Casimir bounds for Ni₁₂ as a polyhedron of 10 triangles and 5 quadrilaterals

All 12 sites are Ni²⁺ (s = 1). H = Σ J Sᵢ·Sⱼ over 25 bonds (model values, cm⁻¹):
J = 4 on the path 1–2–…–12, 1–4, 1–6, 2–7, 3–8, 5–8, 5–11, 6–10, 6–11, 6–12, 7–10, 8–10, 8–11, 9–11, 10–12
Bound E₀, the lowest of its 531,441 energies, by splitting H into solvable pieces.

Bounds are rounded outwards (lower ones down, upper ones up). Gaps, the slack and its shares come from the printed numbers.

If H is a sum of pieces, E₀ is at least the sum of their lowest eigenvalues. S(A) sums the spins on the sites A, so S(A)² = Σ s(s+1) + 2Σ Sᵢ·Sⱼ. Two such spins of sizes a and b, coupled to c (written a ⊗ b → c), have S(A)·S(B) = [c(c+1) − a(a+1) − b(b+1)]/2. Images are under the 4 symmetries generated by (2 4)(5 7)(10 11) and (1 3)(6 8)(9 12).

Minimizing each bond, E₀ ≥ −25×4×1×(1 + 1) = −200. That would need S₆·S(1,5,7,10,11,12) = −6×2 = −12, below its minimum −7.

A star is a site with some of its neighbours. A linear program shares the couplings among stars:
  2 S₁₀·S(6,7,8,9,11,12) ≥ −2×1×(6 + 1) = −14; likewise S₁₁·S(5,6,8,9,10,12)
  2 S₁₀·S(6,7,8,9,12) ≥ −2×1×(5 + 1) = −12; likewise S₁₁·S(5,6,8,9,12)
  4 S₆·S(1,5,7,12) ≥ −4×1×(4 + 1) = −20; likewise S₈·S(3,5,7,9)
  4 S₂·S(1,3,7) ≥ −4×1×(3 + 1) = −16; likewise S₄·S(1,3,5)
Pairs in several pieces get their full J: 2×2 = 4 on 5–11, 6–10, 9–10, 10–11 (and pairs equivalent by symmetry). So E₀ ≥ −2×14 − 2×12 − 2×20 − 2×16 = −124. No weights do better: ⟨Sᵢ·Sⱼ⟩ = −1 on 1–2, 5–6, 5–11, 6–10, 6–12, 10–11; −2 on 1–6, 2–7; −1.5 on 9–10 (and images) obeys all such inequalities at this energy. But it makes S(6,10,11,12)² = 8 + 2×(−4×1 − 2×1.5) = −6, below its minimum 0.

Adding triangles and tetrahedra:
  4 S₅·S(4,6,8,11) ≥ −4×1×(4 + 1) = −20; likewise S₇·S(2,6,8,10)
  4 S₁·S(2,4,6) ≥ −4×1×(3 + 1) = −16; likewise S₃·S(2,4,8)
  2 S(6,10,11,12)² ≥ 0; likewise S(8,9,10,11)²
  −4 S₁₀·S₁₁ ≥ −4×1×1 = −4
Pairs in several pieces get their full J: 2×4 − 4 = 4 on 10–11 (and pairs equivalent by symmetry). Subtract the squares' s(s+1) terms, 16×2 = 32. So E₀ ≥ −2×20 − 2×16 − 4 − 32 = −108. Bicliques such as S(6,8)·S(5,7,10,11) gain nothing.

Any state's mean energy bounds E₀ from above. A collinear state with 2, 4, 6, 8, 10 down frustrates 5–11, 6–10, 8–10, 9–11, 11–12 and gives −20×4 + 5×4 = −60. In a coupled state Sᵢ acts as gᵢS(A) (projection theorem), with g = 1 at first. Joining A to B adds the energy K times the product S(A)·S(B), where K = Σ J gᵢgⱼ over the bonds between them:
  Align S(1,3,7) to 3: g = 1/3.
  Align S(4,6,8) to 3: g = 1/3.
  Align S(9,12) to 2: g = 1/2.
  Align S(10,11) to 2: g = 1/2, inner bonds 4×1 = 4.
  S(1,3,7) with S₂, 3 ⊗ 1 → 2: product (6 − 12 − 2)/2 = −4, K = 3×4×(1/3) = 4, energy −16; g scales by (12 − 4)/6 = 4/3 and −1/3.
  S(9,12) with S(10,11), 2 ⊗ 2 → 0: product (0 − 6 − 6)/2 = −6, K = 4×4×(1/2)×(1/2) = 4, energy −24.
  S(1,2,3,7) with S(4,6,8), 2 ⊗ 3 → 1: product (2 − 6 − 12)/2 = −8, K = 6×4×(1/3)×(4/9) = 32/9, energy −256/9; g scales by (6 − 8)/2 = −1 and 2.
  S(1,2,3,4,6,7,8) with S₅, 1 ⊗ 1 → 0: product (0 − 2 − 2)/2 = −2, K = 3×4×(2/3) = 8, energy −16.
So E₀ ≤ 4 − 2×16 − 24 − 256/9 = −724/9, with S = 0.

method | certified E₀ | relative gap to −83.941
25 bonds | ≥ −200.000 | 138%
+ 274 stars | ≥ −124.000 | 48%
+ 14 triangles and tetrahedra | ≥ −108.000 | 29%
+ 44 bicliques | ≥ −108.000 | 29%
+ mixtures of S(A)², S(B)², S(A)·S(B) on pairs, ≤ 6 connected sites, stars or bicliques (0.4 s) | ≥ −92.434 | 10%
SDP, ⟨O†O⟩ ≥ 0 for O linear in the spins (27 moments, <0.1 s) | ≥ −127.324 | 52%
SDP, O quadratic (690 moments, 0.6 s) | ≥ −85.816 | 2.2%
collinear | ≤ −60.000 | 29%
coupled | ≤ −80.444 | 4.2%
matrix-product state (80 multiplets kept, S = 1, 2 s) | ≤ −83.941 | 0

Uncertified ⟨Sᵢ·Sⱼ⟩, averaged over images, in the matrix-product state (coupled state in brackets): −1.285 (−1.259) on 1–2, −1.200 (−1.185) on 1–6, −1.279 (−1.333) on 2–7, −1.116 (−1.259) on 5–6, −0.200 (0.000) on 5–11, −0.399 (0.000) on 6–10, −0.215 (0.000) on 6–12, −1.238 (−1.500) on 9–10, 0.953 (1.000) on 10–11. The last split's slack, −83.941 + 108 = 24.059, divides among its pieces by how far their means in that state (from unrounded correlations) exceed their minima:
piece | mean | minimum | share with images
2 S(6,10,11,12)² | 5.86 | 0 | 49%
4 S₅·S(4,6,8,11) | −14.85 | −20 | 43%
4 S₁·S(2,4,6) | −15.08 | −16 | 8%
−4 S₁₀·S₁₁ | −3.81 | −4 | 1%
Rounding makes the shares total 101%.